Zero-point energy of ⁹Be⁷⁴Ge from local energies

The ³Σ⁻ state of ⁹Be⁷⁴Ge, not rotating and with electron spin ignored, is modelled in cm⁻¹ on the whole line by

H = −8.394 d²/dx² + V, V = 7440y² + 1900y³ + 400y⁴, y = 1 − e⁻ˣ < 1.

Here x = 2(r − 2.19) for a bond length r in Å, and the reduced mass 8.0328 u gives the kinetic coefficient K = 8.394. V was fitted to CCSD(T)/def2-TZVPP energies from 1.86 to 2.75 Å (rms error 4 cm⁻¹ about its unrounded minimum) and made to keep a single well outside that range; the rounded numbers define H.

Enclose the lowest eigenvalue E₀, and test the spectroscopic formulas for ⁹Be⁷⁴Ge against it. All claims are about this model, not about experiment.

Bounds, including any figure marked "at least", are rounded outwards (lower ones down, upper ones up). Slacks and percentages come from the printed numbers.

Expanding, V = 7440(x² − 0.7446x³ + 0.254x⁴ + …). Perturbation theory then gives levels Y₀₀ + ωₑ(v + ½) − ωₑxₑ(v + ½)², with ωₑ = 2√(8.394·7440) = 499.80540, ωₑxₑ = 5.52806 and Dunham's constant Y₀₀ = −0.21847.

A Morse curve D(y − η)² has levels (2v + 1)√(KD)(1 − η) − K(v + ½)². With D = 5221 and η = −0.0085, V minus that curve is about −0.3772 − 88.76y + 2219y² + 1900y³ + 400y⁴, which is at least −1.26 (lowest at y = 0.020). So

E₀ ≥ √(8.394·5221)·1.0085 − 8.394/4 − 1.26 ≥ 207.7.

For A = d/dx + W(y), H = K A†A + U with U = V − KW² + K(1 − y)dW/dy, so E₀ ≥ min U. A linear W repeats the Morse comparison. A term wy² in W would cancel the 1900y³ at w ≈ 3.81, and keeps U bounded below for |w| < √(400/8.394) = 6.90. Take

W = −0.372 + 29.71y + 3.796y²,
U ≈ 248.224 − 0.1155y − 9.271y² + 6.663y³ + 279y⁴.

U has minima 248.147 at y = −0.135 and 248.146 at y = 0.123, so E₀ ≥ 248.14. That removes 99.6% of the Morse bound's slack. It is still 0.17 under the best upper bound below, 248.306309. In an uncertified grid solution the discarded K⟨A†A⟩ accounts for 0.00034 cm⁻¹, and the rest is the mean of U above the bound.

From above, take φ = exp(−29.39x − 29.7e⁻ˣ). Integrating by parts, 59.4⟨yⁿ⁺¹⟩ = (0.62 − n)⟨yⁿ⟩ + n⟨yⁿ⁻¹⟩, so ⟨y⟩ = 0.01044, ⟨y²⟩ = 0.01676824, ⟨y³⟩ = −3.81×10⁻⁵ and ⟨y⁴⟩ = 0.0008484. The kinetic energy is 8.394·29.39/2, and

E₀ ≤ ⟨H⟩ ≈ 123.3498 + 124.7557 − 0.0724 + 0.3394, at most 248.373.

The local energy Hφ/φ ≈ 248.5 − 94.73y + 35.74y² + 1900y³ + 400y⁴ has variance σ² = 100.30. Also V ≥ 5290(y + 0.024)² − 11, which puts E₁ above 617.4. Temple's inequality, E₀ ≥ ⟨H⟩ − σ²/(E₁ − ⟨H⟩), then lowers ⟨H⟩ by 100.30/(617.4 − 248.373) ≈ 0.2718, to E₀ ≥ 248.100.

Now multiply φ by a polynomial F(y). Any positive ψ gives Barta's bound E₀ ≥ min Hψ/ψ, which is the factorization with W = −ψ′/ψ; a linear program chooses F for it. Temple's bound uses the F of lowest energy (Ritz's). Each slack is the distance below 248.306309, relative to the anharmonic shift |E₀ − ωₑ/2| = 1.60.

degree ≤ | Barta | slack | Temple | slack | Ritz (upper) | time
0 | −20439.8 | 1290000% | 248.100 | 13% | 248.373 | 300 ms
2 | −10928.4 | 699000% | 248.11 | 12% | 248.371 | 400 ms
4 | −4859.9 | 319000% | 248.3045 | 0.11% | 248.30658 | 500 ms
6 | −1103.0 | 84500% | 248.306294 | 0.00094% | 248.306311 | 900 ms
8 | 246.7 | 100% | 248.306307 | 0.00013% | 248.306309 | 3.7 s

Barta's certificate for degree ≤ 6 is F = 1 + 5.717y + 14.85y² + 19.768y³ + 14.057y⁴ + 5.0503y⁵ + 0.7284y⁶. Its local energy dips to −1102.90 at y = −3.418, −1100.28 at y = −1.837, −1095.37 at y = −0.967 and −1096.13 at y = −0.307, while φ has an rms width of 0.13 in y. Sturm's theorem shows that neither F nor (H + 1103)(Fφ)/φ has a root with y ≤ 1.

No Barta bound in the table passes Temple's for φ alone. For ⁹Be⁷⁴Ge the best enclosure is 248.306307 ≤ E₀ ≤ 248.306309 cm⁻¹. Hence ωₑ/2 = 249.90 is too high by at least 1.5, ωₑ/2 − ωₑxₑ/4 = 248.521 is too high by at least 0.21 and ωₑ/2 − ωₑxₑ/4 + Y₀₀ = 248.30222 is too low by at least 0.0040.

Gaps and ratios use the printed bounds unless stated. Intermediate decimals and uncertified values are each rounded from full precision. The final lower bound is the table's at degree 8, and the worked certificates are lower rungs.